Two-electron density-matrix bounds for xenon trioxide (XeO₃), (6e, 6o)

The model geometry is C3v, with these bond lengths in Å: each Xe–O 1.75. Angle: O1–Xe–O2 107°. H is the Coulomb Hamiltonian of 6 electrons in the 6 natural orbitals of a ¹A′ CASSCF/def2-SVP (core potential on Xe) solution, with 22 inner orbitals (14 a′, 8 a″) kept full. This finite model is defined by its integrals in double precision, and its lower bounds say nothing about the continuum.

Orbitals (Cs labels; main atomic weights):
1 (a′): π*(Xe–O); O 2p 56%, Xe 5p 38%
2 (a′): σ(Xe–O1); O1 2p 43%, O2/O3 2p 29%
3 (a″): σ(Xe–O2, Xe–O3); O2/O3 2p 67%, Xe 5p 23%
4 (a′): σ*(Xe–O); O 2p 54%, Xe 5p 23%
5 (a′): σ*(Xe–O1); Xe 5p 44%, O1 2p 23%
6 (a″): σ*(Xe–O2, Xe–O3); Xe 5p 44%, O2/O3 2p 37%

The determinant Φ with occupations |222000⟩ lies at −552.1775 hartree. E is H's lowest singlet eigenvalue, in millihartree (mEh) from there, and −E will be called the correlation energy. How closely does each positivity condition bound E, and what does it forbid?

Energy bounds are rounded outwards (lower ones down, upper ones up). The gaps and percentages that follow come from the printed numbers, and are rounded down where marked ≥.

⟨H⟩ is linear in the one- and two-electron density matrices (the moments), so its minimum under conditions that every state obeys is a lower bound, here certified in interval arithmetic. The minimizing moments are called the optimum. With annihilators a, occupations n = a†a and their total N, ⟨B†B⟩ ≥ 0 for any linear combination B of monomials aa (D), a†a† (Q) or a†a (G). For aaa (T1) or a†aa (T2), the three-electron terms cancel in ⟨B†B + BB†⟩ ≥ 0. The moments are spin-invariant, and obey the sum rules ⟨X(N − 6)⟩ = ⟨XS_z⟩ = 0 for X = 1 or a†a. So the 6 electrons form 6 singlet and 9 triplet pairs, as do the 6 holes. The 204 distinct moments fill blocks of these sizes.
operators | A′ | A″
D, Q, spin 0 | 13 | 8
D, Q, spin 1 | 7 | 8
G, spin 0 | 20 | 16
G, spin 1 | 20 | 16
T1, spin 1/2 | 36 | 34
T1, spin 3/2 | 8 | 12
T2, spin 1/2 | 112 | 104
T2, spin 3/2 | 44 | 46

H couples Φ by V = 98 mEh to a function with occupations |121101⟩ that lies Δ = 1212 above it, so those two alone reach about Δ/2 − √(V² + Δ²/4) = −7.9. Full CI (95 ¹A′ functions) gives a state Ψ with the leading weights |222000⟩ 0.937, |121101⟩ 0.0087, |112110⟩ 0.0087, |211101⟩ 0.0057, |202020⟩ 0.0047, |220002⟩ 0.0047 and occupations 1.963, 1.954, 1.954, 0.053, 0.038, 0.038. Ψ proves E ≤ −72.4033 and is numerically exact, so a lower bound's gap to that is its own slack. Among cheaper upper bounds, CISD (31 functions) gives −69.4, CISDT (64 functions) gives −69.6 and CISDTQ (89 functions) gives −72.368.

In the ladder, Pauli caps each spin orbital at one electron. An eigenvalue is the least value of a condition's mean square over B with coefficients of norm 1, and the last column has those below −10⁻⁵ of the next two conditions, at each optimum.
conditions | E ≥ | gap | gap over −E | seconds | eigenvalues
D | −1119 | 1046.5967 | 1446% | 0.05 | Q −1.5, G −2.5
D+Pauli | −1011 | 938.5967 | 1296% | 0.04 | Q −1.0, G −1.5
DQ | −141.5 | 69.0967 | 95% | 0.07 | G −0.20, T1 −0.085
DG | −74.215 | 1.8117 | 2.5% | 0.1 | Q −0.033, T1 −0.025
DQG | −73.668 | 1.2647 | 1.7% | 0.1 | T1 −0.0037, T2 −0.0064
DQG+T1 | −72.5658 | 0.1625 | 0.22% | 0.3 | T2 −0.00040
DQG+T2 | −72.4083 | 0.0050 | 0.0069% | 0.9 | –
DQG+T1+T2 | −72.4081 | 0.0048 | 0.0066% | 1.0 | –

D alone lets orbital 2 [σ(Xe–O1)] hold 2.35 electrons, and Pauli closes 10% of the D gap.

The D+Pauli optimum violates Q, for example on orbitals 2 [σ(Xe–O1)] and 3 [σ(Xe–O2, Xe–O3)]. Take B₁ = a†₃↑a†₃↓ and B₂ = a†₂↑a†₂↓.
rounded mean of | Ψ | D+Pauli
B₁†B₁ = (1−n₃↑)(1−n₃↓) = 1 − n₃↑ − n₃↓ + n₃↑n₃↓ | 0.013 | −0.114
B₂†B₂ = (1−n₂↑)(1−n₂↓) = 1 − n₂↑ − n₂↓ + n₂↑n₂↓ | 0.013 | −0.114
B₁†B₂ = a₃↓a₃↑a†₂↑a†₂↓ = a†₂↑a†₂↓a₃↓a₃↑ | 0.005 | −0.427
The last column's −0.114 for B₁ is already impossible, and the cross term makes it worse. For B = B₁ + B₂, ⟨B†B⟩ = −0.114 − 0.114 − 2×0.427 = −1.082, against 0.036 in Ψ. In all, Q closes 93% of the D+Pauli gap. Imposing this 2×2 block alone gives E ≥ −992, or 2.2% of the gain from Q. All of Q on these 2 orbitals gives E ≥ −992, or 2.2% of that gain.

The DQ optimum violates G, for example on orbitals 4 [σ*(Xe–O)] and 5 [σ*(Xe–O1)]. Take B₁ = a†₅↑a₄↓ and B₂ = a†₄↑a₅↓.
rounded mean of | Ψ | DQ
B₁†B₁ = n₄↓(1−n₅↑) = n₄↓ − n₄↓n₅↑ | 0.019 | −0.004
B₂†B₂ = (1−n₄↑)n₅↓ = n₅↓ − n₄↑n₅↓ | 0.011 | −0.004
B₁†B₂ = a†₄↓a₅↑a†₄↑a₅↓ = −a†₄↑a†₄↓a₅↓a₅↑ | −0.008 | −0.022
The last column's −0.004 for B₁ is already impossible, and the cross term makes it worse. For B = B₁ + B₂, ⟨B†B⟩ = −0.004 − 0.004 − 2×0.022 = −0.052, against 0.014 in Ψ. In all, G closes 98% of the DQ gap. Imposing this 2×2 block alone gives E ≥ −136.4, or 7.5% of the gain from G. All of G on these 2 orbitals gives E ≥ −127.2, or 21% of that gain.

The DG optimum violates Q, for example on orbitals 1 [π*(Xe–O)], 2 [σ(Xe–O1)] and 5 [σ*(Xe–O1)]. Take B₁ = a†₅↑a†₅↓, B₂ = a†₂↑a†₂↓ and B₃ = a†₁↑a†₁↓.
rounded mean of | Ψ | DG
B₁†B₁ = (1−n₅↑)(1−n₅↓) = 1 − n₅↑ − n₅↓ + n₅↑n₅↓ | 0.971 | 0.973
B₂†B₂ = (1−n₂↑)(1−n₂↓) = 1 − n₂↑ − n₂↓ + n₂↑n₂↓ | 0.013 | 0.008
B₃†B₃ = (1−n₁↑)(1−n₁↓) = 1 − n₁↑ − n₁↓ + n₁↑n₁↓ | 0.006 | 0.001
B₁†B₂ = a₅↓a₅↑a†₂↑a†₂↓ = a†₂↑a†₂↓a₅↓a₅↑ | −0.069 | −0.082
B₁†B₃ = a₅↓a₅↑a†₁↑a†₁↓ = a†₁↑a†₁↓a₅↓a₅↑ | −0.040 | −0.055
B₂†B₃ = a₂↓a₂↑a†₁↑a†₁↓ = a†₁↑a†₁↓a₂↓a₂↑ | 0.007 | −0.004
For B = B₁ + 4B₂ + 5B₃, the last column gives ⟨B†B⟩ = 0.973 + 16×0.008 + 25×0.001 − 8×0.082 − 10×0.055 − 40×0.004 = −0.240, against 0.657 in Ψ. In all, Q closes 30% of the DG gap. Imposing this 3×3 block alone gives E ≥ −74.163, or 9.5% of the gain from Q. All of Q on these 3 orbitals gives E ≥ −74.138, or 14% of that gain.

The DQG optimum violates T1, for example on orbitals 2 [σ(Xe–O1)], 3 [σ(Xe–O2, Xe–O3)], 4 [σ*(Xe–O)], 5 [σ*(Xe–O1)] and 6 [σ*(Xe–O2, Xe–O3)]. Take B₁ = a₆↑a₅↑a₃↓ and B₂ = a₅↑a₄↑a₂↓ (braces are anticommutators).
rounded mean of | Ψ | DQG
{B₁†, B₁} = n₃↓n₅↑n₆↑ + (1−n₃↓)(1−n₅↑)(1−n₆↑) = 1 − n₃↓ − n₅↑ − n₆↑ + n₃↓n₅↑ + n₃↓n₆↑ + n₅↑n₆↑ | 0.0090 | 0.0090
{B₂†, B₂} = n₂↓n₄↑n₅↑ + (1−n₂↓)(1−n₄↑)(1−n₅↑) | 0.0034 | 0.0007
{B₁†, B₂} = −[n₅↑ + (1−n₅↑)]a†₃↓a†₆↑a₄↑a₂↓ = −a†₃↓a†₆↑a₄↑a₂↓ | 0.0053 | 0.0044
In the last column the cross term's size exceeds the Cauchy–Schwarz limit √(0.0090×0.0007) = 0.0025. For B = B₁ − 2B₂, ⟨B†B + BB†⟩ = 0.0090 + 4×0.0007 − 4×0.0044 = −0.0058, against 0.0014 in Ψ. In all, T1 closes 87% of the DQG gap. Imposing this 2×2 block alone gives E ≥ −73.658, or 0.9% of the gain from T1. All of T1 on these 5 orbitals gives E ≥ −73.364, or 28% of that gain.

The DQG optimum violates T2, for example on orbitals 4 [σ*(Xe–O)], 5 [σ*(Xe–O1)] and 6 [σ*(Xe–O2, Xe–O3)]. Take B₁ = a†₆↓a₅↑a₄↑, B₂ = a†₅↓a₆↑a₄↑ and B₃ = a†₄↓a₆↑a₄↑.
rounded mean of | Ψ | DQG
{B₁†, B₁} = n₄↑n₅↑(1−n₆↓) + (1−n₄↑)(1−n₅↑)n₆↓ = n₆↓ + n₄↑n₅↑ − n₄↑n₆↓ − n₅↑n₆↓ | 0.0089 | 0.0061
{B₂†, B₂} = n₄↑(1−n₅↓)n₆↑ + (1−n₄↑)n₅↓(1−n₆↑) | 0.0089 | 0.0061
{B₃†, B₃} = n₄↑(1−n₄↓)n₆↑ + (1−n₄↑)n₄↓(1−n₆↑) | 0.0075 | 0.0058
{B₁†, B₂} = −[n₄↑ + (1−n₄↑)]a†₅↑a†₅↓a₆↓a₆↑ = −a†₅↑a†₅↓a₆↓a₆↑ | −0.0034 | −0.0057
{B₁†, B₃} = [n₄↑ + (1−n₄↑)]a†₄↓a†₅↑a₆↓a₆↑ = a†₄↓a†₅↑a₆↓a₆↑ | 0.0043 | 0.0024
{B₂†, B₃} = −[n₄↑n₆↑ − (1−n₄↑)(1−n₆↑)]a†₄↓a₅↓ = (1 − n₄↑ − n₆↑)a†₄↓a₅↓ | 0.0043 | 0.0024
For B = B₁ + B₂ − B₃, the last column gives ⟨B†B + BB†⟩ = 0.0061 + 0.0061 + 0.0058 − 2×0.0057 − 2×0.0024 − 2×0.0024 = −0.0030, against 0.0013 in Ψ. In all, T2 closes 99.6% of the DQG gap. Imposing this 3×3 block alone gives E ≥ −73.661, or 0.6% of the gain from T2. All of T2 on these 3 orbitals gives E ≥ −73.643, or 2.0% of that gain.

T2 closes 97% of the DQG+T1 gap. Its eigenvalue −0.00040 at that optimum belongs to B = 0.37 a†₄↑a₅↑a₂↑ − 0.37 a†₄↑a₆↑a₃↑ − 0.31 n₄↓a₁↑ + 0.28 a†₄↓a₅↓a₂↑ − 0.28 a†₄↓a₆↓a₃↑ + …

The optima's moments, here and above, are uncertified. In this selection, n with no arrow counts both spins, and S is an orbital's spin.
rounded mean of | Ψ | DQG+T1+T2 | DQG+T1 | DQG | DQ
n₁ | 1.963 | 1.963 | 1.963 | 1.959 | 1.937
n₂, n₃ | 1.954 | 1.954 | 1.954 | 1.955 | 1.937
n₄ | 0.053 | 0.053 | 0.053 | 0.052 | 0.063
n₅, n₆ | 0.038 | 0.038 | 0.038 | 0.040 | 0.063
a†₅↑a†₅↓a₂↓a₂↑ | −0.069 | −0.069 | −0.070 | −0.085 | −0.112
a†₄↑a†₄↓a₂↓a₂↑ | −0.064 | −0.064 | −0.064 | −0.066 | −0.097
a†₄↑a†₄↓a₁↓a₁↑ | −0.053 | −0.053 | −0.054 | −0.066 | −0.067
S₄·S₅ | −0.011 | −0.011 | −0.010 | −0.010 | −0.006
S₁·S₂ | −0.009 | −0.009 | −0.009 | −0.005 | −0.005

So −72.4081 ≤ E ≤ −72.4033. CISD provably holds at least 69.4/73.668 ≥ 94.2% of the correlation energy by DQG, and 69.4/72.4081 ≥ 95.8% by DQG+T1+T2.